A lower bound worked in full for cyclobutanone (C₄H₆O) with C3–H3 and C3–H4 at 1.3 Å, (4e, 4o)

The model geometry is C2v, with these bond lengths in Å: C1–O 1.20; C1–C2, C1–C4 1.51; C2–C3, C3–C4 1.54; C2–H1, C2–H2, C4–H5, C4–H6 1.09; C3–H3, C3–H4 1.09. Angles: C4–C3–C2 90°, H3–C3–C2 114°, H1–C2–C3 116°. Dihedrals: H1–C2–C3–C4 116°, C4–C3–C2–C1 0°, O–C1–C2–C3 180°, H3–C3–C2–C1 about 116°. From there C3–H3 and C3–H4 are set to 1.3 Å, the pieces moving rigidly. H is the Coulomb Hamiltonian of 4 electrons in the 4 natural orbitals of a ¹A₁ CASSCF/6-31G solution, with 17 inner orbitals (9 a₁, 1 a₂, 2 b₁, 5 b₂) kept full.

Orbitals (C2v labels; main atomic weights):
1 (a₁): σ(C3–H3, C3–H4); H3/H4 1s 45%, C3 2p 34%
2 (b₁): σ(C3–H3, C3–H4); C3 2p 51%, H3/H4 1s 48%
3 (a₁): σ*(C3–H3, C3–H4); H3/H4 1s 54%, C3 2p 22%
4 (b₁): σ*(C3–H3, C3–H4); H3/H4 1s 52%, C3 2p 46%

With E_pq = Σ_σ a†_pσ a_qσ, and leaving out the constant energy of the nuclei and inner orbitals, H = Σ h_pq E_pq + ½ Σ (pq|rs)(E_pq E_rs − δ_qr E_ps). The integrals below, rounded to whole millihartrees (mEh), define this finite model, whose lower bounds say nothing about the continuum. Those not related to them by permutation symmetry are zero.
h₁₁ = −1981, h₂₂ = −1795, h₃₃ = −1352, h₄₄ = −1278, h₁₃ = −206, h₂₄ = −129
(11|11) = 530, (22|22) = 471, (33|33) = 556, (44|44) = 537, (11|22) = 470, (11|33) = 528, (11|44) = 477, (22|33) = 476, (22|44) = 485, (33|44) = 502
(12|12) = 119, (13|13) = 125, (14|14) = 50, (23|23) = 72, (24|24) = 121, (34|34) = 110
(11|13) = 80, (11|24) = 29, (12|14) = −39, (12|23) = −58, (12|34) = 107, (13|22) = 34, (13|24) = 94, (13|33) = 78, (13|44) = 57, (14|23) = 58, (14|34) = −43, (22|24) = 37, (23|34) = −63, (24|33) = 25, (24|44) = 74

Enclose its lowest singlet energy E by a trial state and a certificate short enough to check.

Energy bounds are rounded outwards (lower ones down, upper ones up), and floors on eigenvalues and the certificate's constant are rounded down. Gaps come from the printed energies.

The determinant Φ with occupations |2200⟩ has E₀ = 2h₁₁ + 2h₂₂ + (11|11) + (22|22) + 4(11|22) − 2(12|12) = −4909. These orthogonal functions have its spin:
E₄₂²Φ/2, with coupling to Φ (24|24) = 121, lies −2h₂₂ + 2h₄₄ − (22|22) + (44|44) − 4(11|22) + 4(11|44) + 2(12|12) − 2(14|14) = 1266 above it
E₃₁²Φ/2, with coupling to Φ (13|13) = 125, lies −2h₁₁ + 2h₃₃ − (11|11) + (33|33) − 4(11|22) + 4(22|33) + 2(12|12) − 2(23|23) = 1402 above it
E₃₁E₄₂Φ, with squared norm 4 and coupling to Φ 4(13|24) − 2(14|23) = 260
E₃₂²Φ/2, with coupling to Φ (23|23) = 72
E₄₁²Φ/2, with coupling to Φ (14|14) = 50
On Φ and these, H − E₀ has the lower triangle [0; 121, 1266; 125, 0, 1402; 260, 162, 162, 6046; 72, 110, 119, −330, 1191; 50, 119, 110, −330, 0, 1469]. The coefficients 1, −0.08, −0.08, −0.04, −0.06, −0.03 give E ≤ −4909 − 36.4463/1.0237 ≤ −4944.60. Full CI, which is numerically exact, gives E ≤ −4957.516, so the correlation energy E₀ − E is 48.516 mEh.

On 4 electrons, H is a sum over pairs of K = (h + h′)/3 + v, where h and h′ act on the pair's two electrons and v is their repulsion. A singlet has on average 3 singlet and 3 triplet pairs. Each costs at least K's lowest eigenvalue for its spin (the D condition). The normalized pair 11 has 2×(−1981)/3 + 530 = −790.7, and 12 has (−1981 − 1795)/3 + 470 ± 119. Here are K's blocks, as rounded lower triangles, each with a floor on its eigenvalues that was proved by exact elimination.
Singlet 11, 13, 22, 24, 33, 44: [−790.7; 16.0, −458.0; 119.0, −82.0, −725.7; −55.2, 165.0, −8.5, −418.3; 125.0, 13.2, 72.0, −89.1, −345.3; 50.0, −60.8, 121.0, 43.8, 110.0, −315.0] ≥ −903.5
Singlet 12, 14, 23, 34: [−669.7; −53.0, −559.3; −92.7, 201.0, −501.0; 152.0, −54.7, −81.0, −264.7] ≥ −749.8
Triplet 12, 14, 23, 34: [−907.7; 25.0, −659.3; −23.3, 13.0, −645.0; 36.0, 31.3, −45.0, −484.7] ≥ −914.4
Triplet 13, 24: [−708.0; 49.0, −660.3] ≥ −738.7
So E ≥ −3×903.5 − 3×914.4 = −5453.7, a gap of 1023% of the correlation energy.

Holes give the Q condition. The full shell has the Fock elements F₁₁ = −1981 + 530 + 2×470 − 119 + 2×528 − 125 + 2×477 − 50 = 1205, F₂₂ = −1795 + 471 + 2×470 − 119 + 2×476 − 72 + 2×485 − 121 = 1226, F₃₃ = −1352 + 556 + 2×528 − 125 + 2×476 − 72 + 2×502 − 110 = 1909, F₄₄ = −1278 + 537 + 2×477 − 50 + 2×485 − 121 + 2×502 − 110 = 1906, F₁₃ = 235 and F₂₄ = 192, and the energy tr(h + F) = −160. Its 4 holes have −F for h and the same repulsion, and form 3 singlet and 3 triplet pairs.
Singlet 11, 13, 22, 24, 33, 44: [−273.3; 2.4, −385.0; 119.0, −82.0, −346.3; −55.2, 165.0, −38.2, −438.0; 125.0, −0.5, 72.0, −89.1, −716.7; 50.0, −60.8, 121.0, 14.1, 110.0, −733.7] ≥ −865.4
Singlet 12, 14, 23, 34: [−221.3; −74.0, −510.0; −102.3, 201.0, −497.0; 152.0, −64.3, −102.0, −659.7] ≥ −735.0
Triplet 12, 14, 23, 34: [−459.3; 4.0, −610.0; −13.7, 13.0, −641.0; 36.0, 21.7, −24.0, −879.7] ≥ −886.8
Triplet 13, 24: [−635.0; 49.0, −680.0] ≥ −711.5
So E ≥ −160 − 3×865.4 − 3×886.8 = −5416.6, a gap of 946%.

Subtracting squares first does better. Let γ_pq = ⟨E_pq⟩ and Γ_pq,rs = Σ_στ ⟨a†_pσ a†_qτ a_sτ a_rσ⟩ = Γ_qp,sr = Γ_rs,pq in a real state, so that ⟨H⟩ = Σ h_pq γ_pq + ½ Σ (pr|qs) Γ_pq,rs. ‖B‖² is ⟨B†B⟩ summed over any spin components, P†_pq = a†_p↑a†_q↓ + a†_q↑a†_p↓ (one term if p = q), and σ_pq = a†_p σ a_q with Pauli's matrices.
s₁ = ‖P†₁₂ − 0.44P†₂₃ − 0.29P†₁₄ + 0.14P†₃₄‖² = 2.5946 − 1.0841γ₁₁ − 1.1936γ₂₂ − 0.2132γ₃₃ − 0.1037γ₄₄ + 0.9612γ₁₃ + 0.7032γ₂₄ + Γ₁₂,₁₂ + Γ₁₂,₂₁ + 0.0841Γ₁₄,₁₄ + 0.0841Γ₁₄,₄₁ + 0.1936Γ₂₃,₂₃ + 0.1936Γ₂₃,₃₂ + 0.0196Γ₃₄,₃₄ + 0.0196Γ₃₄,₄₃ − 0.58Γ₁₂,₁₄ − 0.88Γ₁₂,₂₃ − 0.88Γ₁₂,₃₂ + 0.28Γ₁₂,₃₄ − 0.58Γ₁₂,₄₁ + 0.28Γ₁₂,₄₃ + 0.2552Γ₁₄,₂₃ + 0.2552Γ₁₄,₃₂ − 0.0812Γ₁₄,₃₄ − 0.0812Γ₁₄,₄₃ − 0.1232Γ₂₃,₃₄ − 0.1232Γ₂₃,₄₃
s₂ = ‖P†₂₂ + 0.86P†₁₁ + 0.15P†₃₃ + 0.13P†₄₄‖² = 1.779 − 0.7396γ₁₁ − γ₂₂ − 0.0225γ₃₃ − 0.0169γ₄₄ + 0.3698Γ₁₁,₁₁ + 0.5Γ₂₂,₂₂ + 0.01125Γ₃₃,₃₃ + 0.00845Γ₄₄,₄₄ + 0.86Γ₁₁,₂₂ + 0.129Γ₁₁,₃₃ + 0.1118Γ₁₁,₄₄ + 0.15Γ₂₂,₃₃ + 0.13Γ₂₂,₄₄ + 0.0195Γ₃₃,₄₄
s₃ = ‖P†₁₃ − 0.64P†₂₂ + 0.56P†₂₄ − 0.08P†₄₄‖² = 3.0432 − γ₁₁ − 0.7232γ₂₂ − γ₃₃ − 0.32γ₄₄ + 0.8064γ₂₄ + Γ₁₃,₁₃ + Γ₁₃,₃₁ + 0.2048Γ₂₂,₂₂ + 0.3136Γ₂₄,₂₄ + 0.3136Γ₂₄,₄₂ + 0.0032Γ₄₄,₄₄ − 1.28Γ₁₃,₂₂ + 1.12Γ₁₃,₂₄ + 1.12Γ₁₃,₄₂ − 0.16Γ₁₃,₄₄ − 0.7168Γ₂₂,₂₄ + 0.0512Γ₂₂,₄₄ − 0.0896Γ₂₄,₄₄
s₄ = ‖E₁₃ + 0.99E₂₄ + 0.19E₃₁ + 0.19E₄₂‖² = 0.0361γ₁₁ + 0.0361γ₂₂ + γ₃₃ + 0.9801γ₄₄ + 1.0361Γ₁₃,₃₁ + 1.0162Γ₂₄,₄₂ + 0.38Γ₁₁,₃₃ + 0.7562Γ₁₂,₃₄ + 2.0522Γ₁₄,₃₂ + 0.3762Γ₂₂,₄₄
s₅ = ‖σ₁₃ + 0.68σ₂₄ − 0.14σ₃₁ − 0.12σ₄₂‖² = 0.0588γ₁₁ + 0.0432γ₂₂ + 3γ₃₃ + 1.3872γ₄₄ − 2.0392Γ₁₃,₁₃ − 1.0196Γ₁₃,₃₁ − 0.9536Γ₂₄,₂₄ − 0.4768Γ₂₄,₄₂ + 0.84Γ₁₁,₃₃ + 0.4304Γ₁₂,₃₄ + 0.8608Γ₁₂,₄₃ − 2.7872Γ₁₄,₂₃ − 1.3936Γ₁₄,₃₂ + 0.4896Γ₂₂,₄₄
s₆ = ‖P†₁₁ − 0.66P†₂₄ − 0.19P†₁₃ + 0.11P†₃₃‖² = 1.9555 − 1.0361γ₁₁ − 0.4356γ₂₂ − 0.0482γ₃₃ − 0.4356γ₄₄ + 0.4218γ₁₃ + 0.5Γ₁₁,₁₁ + 0.0361Γ₁₃,₁₃ + 0.0361Γ₁₃,₃₁ + 0.4356Γ₂₄,₂₄ + 0.4356Γ₂₄,₄₂ + 0.00605Γ₃₃,₃₃ − 0.38Γ₁₁,₁₃ − 1.32Γ₁₁,₂₄ + 0.11Γ₁₁,₃₃ + 0.2508Γ₁₃,₂₄ − 0.0418Γ₁₃,₃₃ + 0.2508Γ₁₃,₄₂ − 0.1452Γ₂₄,₃₃
s₇ = ‖E₁₂ + 0.92E₃₄‖² = γ₂₂ + 0.8464γ₄₄ + Γ₁₂,₂₁ + 0.8464Γ₃₄,₄₃ + 1.84Γ₁₄,₂₃
s₈ = ‖σ₁₂ + 0.66σ₂₁ + 0.66σ₃₄ + 0.56σ₄₃‖² = 1.3068γ₁₁ + 3γ₂₂ + 0.9408γ₃₃ + 1.3068γ₄₄ − 2.8712Γ₁₂,₁₂ − 1.4356Γ₁₂,₂₁ − 1.4984Γ₃₄,₃₄ − 0.7492Γ₃₄,₄₃ − 3.96Γ₁₁,₂₂ − 1.9912Γ₁₃,₂₄ − 3.9824Γ₁₃,₄₂ − 2.0592Γ₁₄,₂₃ − 4.1184Γ₁₄,₃₂ − 2.2176Γ₃₃,₄₄
s₉ = ‖E₁₄ + 0.65E₂₃ + 0.08E₃₂ + 0.06E₄₁‖² = 0.0036γ₁₁ + 0.0064γ₂₂ + 0.4225γ₃₃ + γ₄₄ + 1.0036Γ₁₄,₄₁ + 0.4289Γ₂₃,₃₂ + 0.12Γ₁₁,₄₄ + 0.238Γ₁₂,₄₃ + 1.3096Γ₁₃,₄₂ + 0.104Γ₂₂,₃₃
s₁₀ = ‖E₂₃ − 0.27E₄₃ + 0.06E₃₂ + 0.04E₄₁‖² = 0.0016γ₁₁ + 0.0036γ₂₂ + 1.0729γ₃₃ − 0.0216γ₁₃ + 0.0016Γ₁₄,₄₁ + 1.0036Γ₂₃,₃₂ + 0.0729Γ₃₄,₄₃ + 0.08Γ₁₂,₄₃ + 0.0048Γ₁₃,₄₂ − 0.0216Γ₁₄,₄₃ + 0.12Γ₂₂,₃₃ − 0.54Γ₂₃,₃₄ − 0.0324Γ₂₄,₃₃

In ⟨H⟩ − 120s₁ − 157.1s₂ − 84s₃ − 150.1s₄ − 17.5s₅ − 49s₆ − 48.5s₇ − 5s₈ − 123s₉ − 85s₁₀, these coefficients change:
constant: −2.5946×120 − 1.779×157.1 − 3.0432×84 − 1.9555×49 ≥ −942.29
γ₁₁: −1981 + 1.0841×120 + 0.7396×157.1 + 84 − 0.0361×150.1 − 0.0588×17.5 + 1.0361×49 − 1.3068×5 − 0.0036×123 − 0.0016×85 ≈ −1613.51
γ₂₂: −1795 + 1.1936×120 + 157.1 + 0.7232×84 − 0.0361×150.1 − 0.0432×17.5 + 0.4356×49 − 48.5 − 3×5 − 0.0064×123 − 0.0036×85 ≈ −1483.34
γ₃₃: −1352 + 0.2132×120 + 0.0225×157.1 + 84 − 150.1 − 3×17.5 + 0.0482×49 − 0.9408×5 − 0.4225×123 − 1.0729×85 ≈ −1586.99
γ₄₄: −1278 + 0.1037×120 + 0.0169×157.1 + 0.32×84 − 0.9801×150.1 − 1.3872×17.5 + 0.4356×49 − 0.8464×48.5 − 1.3068×5 − 123 ≈ −1556.65
γ₁₃: −412 − 0.9612×120 − 0.4218×49 + 0.0216×85 ≈ −546.18
γ₂₄: −258 − 0.7032×120 − 0.8064×84 ≈ −410.12
Γ₁₁,₁₁: 265 − 0.3698×157.1 − 0.5×49 ≈ 182.4
Γ₁₂,₁₂: 470 − 120 + 2.8712×5 ≈ 364.36
Γ₁₂,₂₁: 119 − 120 − 48.5 + 1.4356×5 ≈ −42.32
Γ₁₃,₁₃: 528 − 84 + 2.0392×17.5 − 0.0361×49 ≈ 477.92
Γ₁₃,₃₁: 125 − 84 − 1.0361×150.1 + 1.0196×17.5 − 0.0361×49 ≈ −98.44
Γ₁₄,₁₄: 477 − 0.0841×120 ≈ 466.91
Γ₁₄,₄₁: 50 − 0.0841×120 − 1.0036×123 − 0.0016×85 ≈ −83.67
Γ₂₂,₂₂: 235.5 − 0.5×157.1 − 0.2048×84 ≈ 139.75
Γ₂₃,₂₃: 476 − 0.1936×120 ≈ 452.77
Γ₂₃,₃₂: 72 − 0.1936×120 − 0.4289×123 − 1.0036×85 ≈ −89.29
Γ₂₄,₂₄: 485 − 0.3136×84 + 0.9536×17.5 − 0.4356×49 ≈ 454
Γ₂₄,₄₂: 121 − 0.3136×84 − 1.0162×150.1 + 0.4768×17.5 − 0.4356×49 ≈ −70.87
Γ₃₃,₃₃: 278 − 0.01125×157.1 − 0.00605×49 ≈ 275.94
Γ₃₄,₃₄: 502 − 0.0196×120 + 1.4984×5 = 507.14
Γ₃₄,₄₃: 110 − 0.0196×120 − 0.8464×48.5 + 0.7492×5 − 0.0729×85 ≈ 64.15
Γ₄₄,₄₄: 268.5 − 0.00845×157.1 − 0.0032×84 ≈ 266.9
Γ₁₁,₁₃: 160 + 0.38×49 = 178.62
Γ₁₁,₂₂: 119 − 0.86×157.1 + 3.96×5 ≈ 3.69
Γ₁₁,₂₄: −78 + 1.32×49 = −13.32
Γ₁₁,₃₃: 125 − 0.129×157.1 − 0.38×150.1 − 0.84×17.5 − 0.11×49 ≈ 27.61
Γ₁₁,₄₄: 50 − 0.1118×157.1 − 0.12×123 ≈ 17.68
Γ₁₂,₁₄: 58 + 0.58×120 = 127.6
Γ₁₂,₂₃: −116 + 0.88×120 = −10.4
Γ₁₂,₃₂: 68 + 0.88×120 = 173.6
Γ₁₂,₃₄: 188 − 0.28×120 − 0.7562×150.1 − 0.4304×17.5 ≈ 33.36
Γ₁₂,₄₁: −78 + 0.58×120 = −8.4
Γ₁₂,₄₃: 116 − 0.28×120 − 0.8608×17.5 − 0.238×123 − 0.08×85 ≈ 31.26
Γ₁₃,₂₂: −116 + 1.28×84 = −8.48
Γ₁₃,₂₄: 214 − 1.12×84 − 0.2508×49 + 1.9912×5 ≈ 117.59
Γ₁₃,₃₃: 156 + 0.0418×49 ≈ 158.05
Γ₁₃,₄₂: 116 − 1.12×84 − 0.2508×49 + 3.9824×5 − 1.3096×123 − 0.0048×85 ≈ −131.95
Γ₁₃,₄₄: −86 + 0.16×84 = −72.56
Γ₁₄,₂₃: 214 − 0.2552×120 + 2.7872×17.5 − 1.84×48.5 + 2.0592×5 ≈ 153.21
Γ₁₄,₃₂: 188 − 0.2552×120 − 2.0522×150.1 + 1.3936×17.5 + 4.1184×5 ≈ −105.68
Γ₁₄,₃₄: 114 + 0.0812×120 ≈ 123.74
Γ₁₄,₄₃: −86 + 0.0812×120 + 0.0216×85 = −74.42
Γ₂₂,₂₄: 74 + 0.7168×84 ≈ 134.21
Γ₂₂,₃₃: 72 − 0.15×157.1 − 0.104×123 − 0.12×85 ≈ 25.44
Γ₂₂,₄₄: 121 − 0.13×157.1 − 0.0512×84 − 0.3762×150.1 − 0.4896×17.5 ≈ 31.24
Γ₂₃,₃₄: −126 + 0.1232×120 + 0.54×85 ≈ −65.32
Γ₂₃,₄₃: 50 + 0.1232×120 ≈ 64.78
Γ₂₄,₃₃: −126 + 0.1452×49 + 0.0324×85 ≈ −116.13
Γ₂₄,₄₄: 148 + 0.0896×84 ≈ 155.53
Γ₃₃,₄₄: 110 − 0.0195×157.1 + 2.2176×5 ≈ 118.02
Sharing each, unrounded, among its equal moments gives new integrals, and a new K.
Singlet 11, 13, 22, 24, 33, 44: [−710.86; −2.43, −687.36; 3.69, −6.00, −709.40; −9.42, −7.18, −1.76, −630.20; 27.61, −16.98, 25.44, −82.12, −506.12; 17.68, −51.31, 31.24, 13.31, 118.02, −503.96] ≥ −714.62
Singlet 12, 14, 23, 34: [−710.25; −8.75, −673.48; −9.43, 23.76, −659.97; 32.31, −66.37, −68.62, −476.59] ≥ −714.64
Triplet 12, 14, 23, 34: [−625.61; −0.35, −506.14; −0.97, 129.44, −481.38; 1.05, 8.05, 3.30, −604.89] ≥ −625.71
Triplet 13, 24: [−490.47; 124.77, −488.46] ≥ −614.24
So E ≥ −942.29 − 3×714.64 − 3×625.71 = −4963.34, a gap of 12%, and with the short trial state −4963.34 ≤ E ≤ −4944.60.

What each square buys, with the weights optimized afresh each time:
square | E ≥ with those up to it | E ≥ with all but it
s₁ | −5237 | −5127.2
s₂ | −5086.3 | −5186
s₃ | −5024.6 | −4994.5
s₄ | −4999.4 | −5011.7
s₅ | −4988.5 | −4968.7
s₆ | −4987.7 | −4980.3
s₇ | −4978.8 | −4987.3
s₈ | −4973.3 | −4974.0
s₉ | −4965.5 | −4970.6
s₁₀ | −4962.3 | −4965.5

A semidefinite program over all squares of aa, a†a† and a†a (DQG) certifies −4958.805 (a gap of 2.7%, in 0.02 s). Adding T1 and T2′, the sums of two squares of cubic operators whose three-electron terms cancel, gives −4957.523 (a gap of 0.014%, in 0.07 s).